The ground-state spin of Cu₆Fe₆ as a 12-site fragment of the face-centred cubic lattice

Sites 1, 2, 3, 10, 11, 12 are Cu²⁺ (s = 1/2); sites 4…9 are Fe³⁺ (s = 5/2). H = Σ J Sᵢ·Sⱼ over 25 bonds (model values, cm⁻¹):
J = 60 on 5–8, 6–9
J = 40 on 1–4, 1–5, 1–8, 2–5, 2–6, 2–8, 2–9, 3–6, 3–7, 3–9, 4–10, 5–10, 5–11, 6–11, 6–12, 7–12, 8–10, 8–11, 9–11, 9–12
J = −10 on 1–10, 2–11, 3–12
Without diagonalizing, which total spin from 0 to 18 has the least energy E(S)? M is the total Sᶻ.

Bounds are rounded outwards (lower ones down, upper ones up) unless marked “about”. Differences and the percentage come from the printed bounds.

Lieb–Mattis fails on the loop 1–5–8–1, with its 3 antiferromagnetic bonds. A best collinear state turns 4, 5, 6, 7 down and frustrates 1–8, 2–8, 2–9, 3–9, 8–10, 8–11, 9–11, 9–12, for an energy −1757.5 + 2×400 = −957.5 and |M| = 2. Others tie with it at |M| = 1 and 4. A matrix-product state certifies E(4) ≤ −1404.6. Any sector with a lower bound above that is out.

Split H − 144M into solvable pieces, whose minima add up to a lower bound. S(A) sums the spins on the sites A, and a ⊗ b → c gives the sizes of two spins and of their sum. M′ is a piece's own M:
  24 S₁·S₄ − 72M′ is least at 1/2 ⊗ 5/2 → 2: 24×(−1.75) − 72×2 = −186; likewise S₃·S₇, S₄·S₁₀ and S₇·S₁₂
  −34 S₁·S₁₀ is least at 1/2 ⊗ 1/2 → 1: 34×(−0.25) = −8.5; likewise S₃·S₁₂
  −82 S₂·S₁₁ is least at 1/2 ⊗ 1/2 → 1: 82×(−0.25) = −20.5
  12 S(1,5,8,10)² − 72M′ is least at spin 2: 12×6 − 72×2 = −72; likewise S(3,6,9,12)²
  18 S(2,5,8,11)² − 72M′ is least at spin 1: 18×2 − 72×1 = −36; likewise S(2,6,9,11)²
  16 S(1,10)·S(4,5,8) is least at 1 ⊗ 15/2 → 13/2: 16×(−8.5) = −136; likewise S(3,12)·S(6,7,9)
  4 S(2,11)·S(5,6,8,9) is least at 1 ⊗ 10 → 9: 4×(−11) = −44
Bonds in several pieces get their full J: 24 + 16 = 40 on 1–4, 1–5; 24 − 34 = −10 on 1–10; 36 + 4 = 40 on 2–5; 2×36 − 82 = −10 on 2–11; 36 + 24 = 60 on 5–8 (and bonds equivalent by symmetry). The pieces' fields total 2×72 = 144 on every site. Subtract the squares' s(s+1) terms, 1140. The sum is −4×186 − 2×8.5 − 20.5 − 2×72 − 2×36 − 2×136 − 44 − 1140 = −2453.5, so at M = S, E(S) ≥ −2453.5 + 144S. That reaches −1404.6 at S ≈ 7.28, and excludes S ≥ 8.

A moment bound minimizes ⟨H⟩ requiring only ⟨O†O⟩ ≥ 0 for spin polynomials O of a given degree (at degree 3, scalars and vectors on connected sites), and that S² acts as S(S+1) in the moments used. Optimality adds two facts about a sector's lowest state: ⟨[H, Sᵢ·Sⱼ×Sₖ]⟩ = 0, and ⟨[O, [H, O]]⟩ ≥ 0 for O = Σ c Sᵢ·Sⱼ. Certified bounds on E(S) (costs are for S = 4), with a dash where one wasn't run:
S | multiplets | degree 1 (15 moments, <0.1 s) ≥ | degree 2 (212, 0.2 s) ≥ | + optimality (212, 0.3 s) ≥ | + degree 3 (554, 0.9 s) ≥ | trial ≤
0 | 6340 | −1682.8 | −1390.9 | – | – | –
1 | 18,168 | −1720.1 | −1396.6 | – | – | –
2 | 27,640 | −1745.5 | −1401.4 | – | – | –
3 | 33,752 | −1769.1 | −1405.7 | −1404.7 | −1401.5 | −1397.3
4 | 36,120 | −1791.5 | −1408.1 | −1407.4 | −1405.1 | −1404.6
5 | 34,985 | −1802.1 | −1386.0 | −1385.4 | −1383.2 | −1368.2
6 | 31,123 | −1782.9 | −1332.5 | – | – | –
7 | 25,620 | −1733.4 | −1248.3 | – | – | –
The spins not listed are already excluded.

Degree 1 removes none; degree 2 removes S = 0, 1, 2, 5, 6 and 7; optimality removes none; degree 3 removes S = 3. E(4) is enclosed to 0.5 cm⁻¹ (0.036% of 1404.6). So the ground state has S = 4. The lowest level of another spin lies between −1401.5 + 1404.6 = 3.1 and −1397.3 + 1405.1 = 7.8 cm⁻¹ higher. In H − hM, no higher spin crosses before h = −1383.2 + 1404.6 = 21.4 cm⁻¹, about 23 T at g = 2 (0.9337 cm⁻¹ per tesla).

Uncertified mean ⟨Sᶻᵢ⟩ at M = S = 4 in the last relaxation (trial state in brackets): −0.35 (−0.35) on {1,3,10,12}, −0.32 (−0.32) on {2,11}, 2.25 (2.25) on {4,7}, 0.38 (0.38) on {5,6,8,9}. Over all sites they add up to M, apart from rounding.